Free energy of the general five-state clock model on the square lattice

The infinite square lattice has a site at each integer (x,y). Bonds join sites that differ by (1,0) or (0,1). Each site has an arrow at 0 to 4 times 72°. δᵢⱼ is 1 for parallel arrows, aᵢⱼ is 1 for arrows 72° apart, and both are otherwise 0. The Boltzmann weight has a factor (6/5)^δᵢⱼ · (1/2)^aᵢⱼ for each bond. Z sums these weights on a box of N sites with free boundaries. Bound p = lim (ln Z)/N, which is −βf per site.

Bounds are rounded outwards (lower ones down, upper ones up). Gaps and percentages come from the printed numbers.

Give the states 0, 1, 2, 3, 4 independent probabilities (1/6, 1/6, 5/18, 1/9, 5/18) on every site. By Gibbs–Bogoliubov, p is at least any state's entropy plus its mean log weight, here 1.5530 + (4/9) ln(6/5) + (59/81) ln(1/2), so p ≥ 1.1291.

Order the sites by y, then x, and write the weight as a product of one factor W per site, which depends on that site and on a few earlier ones, its shield. Summing over the last site turns its W into a number R(shield), and so on backwards, so each site multiplies Z by between min R and max R. Moving a positive factor from some sites in one W to their translates in another leaves p unchanged, and can make R more even. Site 0 is the origin, and its shield is the first k of 1, 2, … = (−1,0), (0,−1), (1,−1), (2,−1), (3,−1), (−2,0), (4,−1). Shield states are listed up to rotations and reflections of all the spins together.

With nothing moved, only the sites that interact with site 0 matter.
W = (6/5)^(δ₀₁ + δ₀₂) · (1/2)^(a₀₁ + a₀₂), so R(00) = 36/25 + 2×1/4 + 2 = 197/50, R(01) = 2×3/5 + 2×1/2 + 1 = 16/5, R(02) = 2×6/5 + 1/4 + 2×1/2 = 73/20.
Hence 16/5 ≤ e^p ≤ 197/50, and 1.163 ≤ p ≤ 1.372.

At k = 3, move factors from 1,2 to 0,3 and 2,3 to 1,0.
W = (6/5)^(δ₀₁ + δ₀₂) · (1/2)^(a₀₁ + a₀₂) · (11/10)^(δ₀₃ − δ₁₂) · (7/8)^(a₀₃ − a₁₂) · (27/28)^(a₀₁ − a₂₃), so R(000) = 3.642, R(001) = 1.188 + 0.250 + 0.825 + 0.943 + 0.227 = 3.433, R(002) = 3.515, R(010) = 0.782 + 0.600 + 0.593 + 1.185 + 0.500 = 3.660, R(011) = 3.521, R(012) = 3.571, R(013) = 3.586, R(014) = 3.439, R(020) = 3.653, R(021) = 3.471, R(022) = 3.651, R(023) = 3.591, R(024) = 3.459.
Hence, rounding outwards, 3.432 ≤ e^p ≤ 3.660, and 1.233 ≤ p ≤ 1.298.

At k = 4, move factors from 1,2 to 0,3; 2,3 to 1,0 and 1,3 to 0,4.
W = (6/5)^(δ₀₁ + δ₀₂) · (1/2)^(a₀₁ + a₀₂) · (27/25)^(δ₀₃ − δ₁₂) · (57/56)^(δ₀₁ − δ₂₃) · (34/39)^(a₀₃ − a₁₂) · (29/30)^(a₀₄ − a₁₃) · (31/32)^(a₀₁ − a₂₃). The 63 sums run from R(0221) = 1.160 + 0.207 + 1.231 + 0.428 + 0.476 = 3.502 to R(0200) = 1.319 + 0.204 + 1.200 + 0.500 + 0.408 = 3.631.
Hence, rounding outwards, 3.502 ≤ e^p ≤ 3.632, and 1.253 ≤ p ≤ 1.290.

Next, arbitrary moved factors are optimized for each side separately, the lower one by a local search. The upper bound is then the Markov entropy decomposition, which replaces the entropy per site by that of a site given its shield. Gaps are relative to Δ = p − 1.1278, the gain over uniformly random states, which is 0.140 at the midpoint of the best bounds.
k | shield states | p ≥ | p ≤ | gap/Δ | time
2 | 3 | 1.167 | 1.372 | 146% | 0.1 s
3 | 13 | 1.243 | 1.295 | 37% | 0.1 s
4 | 63 | 1.259 | 1.277 | 13% | 0.3 s
5 | 313 | 1.261 | 1.276 | 11% | 1 s
6 | 1,563 | 1.2657 | 1.2705 | 3.4% | 16 s
7 | 7,813 | 1.2664 | 1.2700 | 2.6% | 13 s

Adding (1,−1) at k = 3 divides the gap by 3.9, while adding (3,−1) at k = 5 removes 17% of it. The Bethe approximation, 1.2607, lies 4.1% of Δ below the best lower bound. At k = 5, the upper bound is 1.372 with nothing moved, no better with one-site factors, 1.278 with pairs and 1.276 with triples, as with all factors.

The local distribution that attains the k = 7 upper bound has, uncertified, ⟨δᵢⱼ⟩ = 0.304 and ⟨aᵢⱼ⟩ = 0.217, against 0.222 and 0.364 in the product state. With the weight (1/2)^(aᵢⱼ) changed to w^(aᵢⱼ), the bounds on p are these.
w | product state ≥ | k = 5 ≥ | k = 5 ≤
1/5 | 0.904 | 0.994 | 1.071
1/3 | 0.966 | 1.098 | 1.148
2/5 | 1.016 | 1.165 | 1.196
1/2 | 1.129 | 1.261 | 1.276
3/5 | 1.273 | 1.3540 | 1.3597
2/3 | 1.357 | 1.4136 | 1.4165
4/5 | 1.503 | 1.52783 | 1.52838